Sharing out the kinetic energy in H₈⁷⁺ as a piece of the simple cubic lattice

Nuclei 1–8, each of charge 1, are fixed at (0,0,1), (0,1,1), (1,0,1), (1,1,0), (1,1,1), (1,2,1), (2,1,1) and (2,2,1). An electron in ℝ³, at distances r₁, …, r₈ from them, has H = −½Δ − 1/r₁ − … − 1/r₈ in atomic units. How well do fragments of fewer than 8 nuclei bound its ground energy E from below?

Bounds are rounded outwards (lower ones down, upper ones up). Gaps, and the percentages of them closed, come from the printed bounds.

The point group C₂v makes the sites within {1,8} and {2,3,6,7} equivalent. The distances are
site | to 1 | to 2 | to 3 | to 4 | to 5 | to 6 | to 7 | to 8
1 | 0 | 1 | 1 | 1.73 | 1.41 | 2.24 | 2.24 | 2.83
2 | 1 | 0 | 1.41 | 1.41 | 1 | 1.41 | 2 | 2.24
4 | 1.73 | 1.41 | 1.41 | 0 | 1 | 1.41 | 1.41 | 1.73
5 | 1.41 | 1 | 1 | 1 | 0 | 1 | 1 | 1.41

If H is an average of Hamiltonians with charges on fewer sites, E is at least the average of their ground energies, since H's ground state is a trial state for each of these fragments. If each fragment's weight is shared among its images under C₂v, it's enough to match the total charges 2 on {1,8}, 4 on {2,3,6,7}, 1 on {4} and 1 on {5}. Single atoms do best with charge 8 each and the weights 1/4, 1/2, 1/8 and 1/8, which gives E ≥ −32. For more sites, a search with linear programs picks weights, and charges in steps of 0.5. Beyond pairs it skips some sets of sites, favouring the most spread out. Pairs are certified in spheroidal coordinates, larger fragments by Birman–Schwinger.

With nearest-neighbour pairs:
−½Δ − 3/r₁ − 5/r₂ (sites 1 apart) ≥ −15.55, weight 2/3
−½Δ − 5/r₂ − 3/r₅ (sites 1 apart) ≥ −15.55, weight 2/15
−½Δ − 5/r₄ − 3/r₅ (sites 1 apart) ≥ −15.55, weight 1/5
The charges add up: (2/3)(3) = 2 on {1,8}; (2/3)(5) + (2/15)(5) = 4 on {2,3,6,7}; (1/5)(5) = 1 on {4}; (2/15)(3) + (1/5)(3) = 1 on {5}. So E ≥ −(2/3)(15.55) − (2/15)(15.55) − (1/5)(15.55) ≥ −15.55.

With all pairs:
−½Δ − 4/r₁ − 4/r₄ (sites 1.73 apart) ≥ −10.41, weight 1/4
−½Δ − 4/r₁ − 4/r₅ (sites 1.41 apart) ≥ −11.08, weight 1/4
−½Δ − 4/r₂ − 4/r₇ (sites 2 apart) ≥ −10.05, weight 1/2
The charges add up: (1/4)(4) + (1/4)(4) = 2 on {1,8}; (1/2)(8) = 4 on {2,3,6,7}; (1/4)(4) = 1 on {4}; (1/4)(4) = 1 on {5}. So E ≥ −(1/4)(10.41) − (1/4)(11.08) − (1/2)(10.05) ≥ −10.40.

With triples:
−½Δ − 2.5/r₁ − 2.5/r₅ − 2.5/r₈ (sites 1.41, 2.83, 1.41 apart) ≥ −6.81, weight 2/5
−½Δ − 2/r₂ − 2.5/r₃ − 2.5/r₆ (sites 1.41, 1.41, 2 apart) ≥ −6.28, weight 1/15
−½Δ − 2.5/r₂ − 3/r₃ − 3/r₆ ≥ −8.22, weight 2/15
−½Δ − 3/r₂ − 2.5/r₄ − 3/r₇ (sites 1.41, 2, 1.41 apart) ≥ −8.22, weight 2/5
The charges add up: (2/5)(5) = 2 on {1,8}; (1/15)(7) + (2/15)(8.5) + (2/5)(6) = 4 on {2,3,6,7}; (2/5)(2.5) = 1 on {4}; (2/5)(2.5) = 1 on {5}. So E ≥ −(2/5)(6.81) − (1/15)(6.28) − (2/15)(8.22) − (2/5)(8.22) ≥ −7.53.

With quadruples:
−½Δ − 2.5/r₁ − 2/r₄ − 2/r₆ − 2/r₇ (sites 1.73, 2.24, 2.24, 1.41, 1.41, 1.41 apart) ≥ −6.88, weight 14/33
−½Δ − 1/r₁ − 2/r₅ − 1.5/r₆ − 1.5/r₇ (sites 1.41, 2.24, 2.24, 1, 1, 1.41 apart) ≥ −5.80, weight 2/33
−½Δ − 1.5/r₁ − 1.5/r₅ − 1.5/r₆ − 1.5/r₇ ≥ −5.17, weight 2/33
−½Δ − 2/r₁ − 2/r₅ − 2/r₆ − 2/r₇ ≥ −7.60, weight 13/33
−½Δ − 3/r₂ − 2.5/r₄ − 3/r₇ (sites 1.41, 2, 1.41 apart) ≥ −8.22, weight 2/33
The charges add up: (14/33)(2.5) + (2/33)(1) + (2/33)(1.5) + (13/33)(2) = 2 on {1,8}; (14/33)(4) + (2/33)(3) + (2/33)(3) + (13/33)(4) + (2/33)(6) = 4 on {2,3,6,7}; (14/33)(2) + (2/33)(2.5) = 1 on {4}; (2/33)(2) + (2/33)(1.5) + (13/33)(2) = 1 on {5}. So E ≥ −(14/33)(6.88) − (2/33)(5.80) − (2/33)(5.17) − (13/33)(7.60) − (2/33)(8.22) ≥ −7.08.

All 8 nuclei together, with 11 Sturmian shells each, give −6.4556 ≤ E ≤ −6.4504 in 1.7 s. Gaps are measured from −6.4504.
fragments | site sets tried | lower | gap/(−E) | previous gap closed | added time
atoms | 4 | −32 | 396% | – | –
nearest-neighbour pairs | 3 | −15.55 | 141% | 64% | 0.4 s
all pairs | 10 | −10.40 | 61% | 57% | 0.4 s
triples | 9 | −7.53 | 17% | 73% | 27 s
quadruples | 7 | −7.08 | 9.8% | 42% | 21 s

By weight, the chosen pairs are 1.79 apart, against 1.51 over all 28 pairs. Searching again without one pair and its equivalents takes −10.40 to −10.77 for {2,7}, −10.57 for {1,5} and −10.49 for {1,4}. The pair bound lets each fragment choose its own state, with these uncertified moments:
state | ⟨−½Δ⟩ | ⟨1/r⟩ at 1,8 | ⟨1/r⟩ at 2,3,6,7 | ⟨1/r⟩ at 4 | ⟨1/r⟩ at 5
{1,4}, charges 4, 4 | 7.59 | 2.25 | – | 2.25 | –
{1,5}, charges 4, 4 | 7.24 | 2.29 | – | – | 2.29
{2,7}, charges 4, 4 | 7.79 | – | 2.23 | – | –
all 8 | 1.5 | 0.736 | 0.965 | 1.02 | 1.58
On average they pay 7.60 of kinetic energy for 18.0 of attraction, where the real state pays 1.5 for 8.0.

The nuclei repel by at least 20.36, so the −15.55 from nearest-neighbour pairs, unlike the atoms' bound, puts this geometry above −0.5, the energy of hydrogen and 7 distant bare nuclei.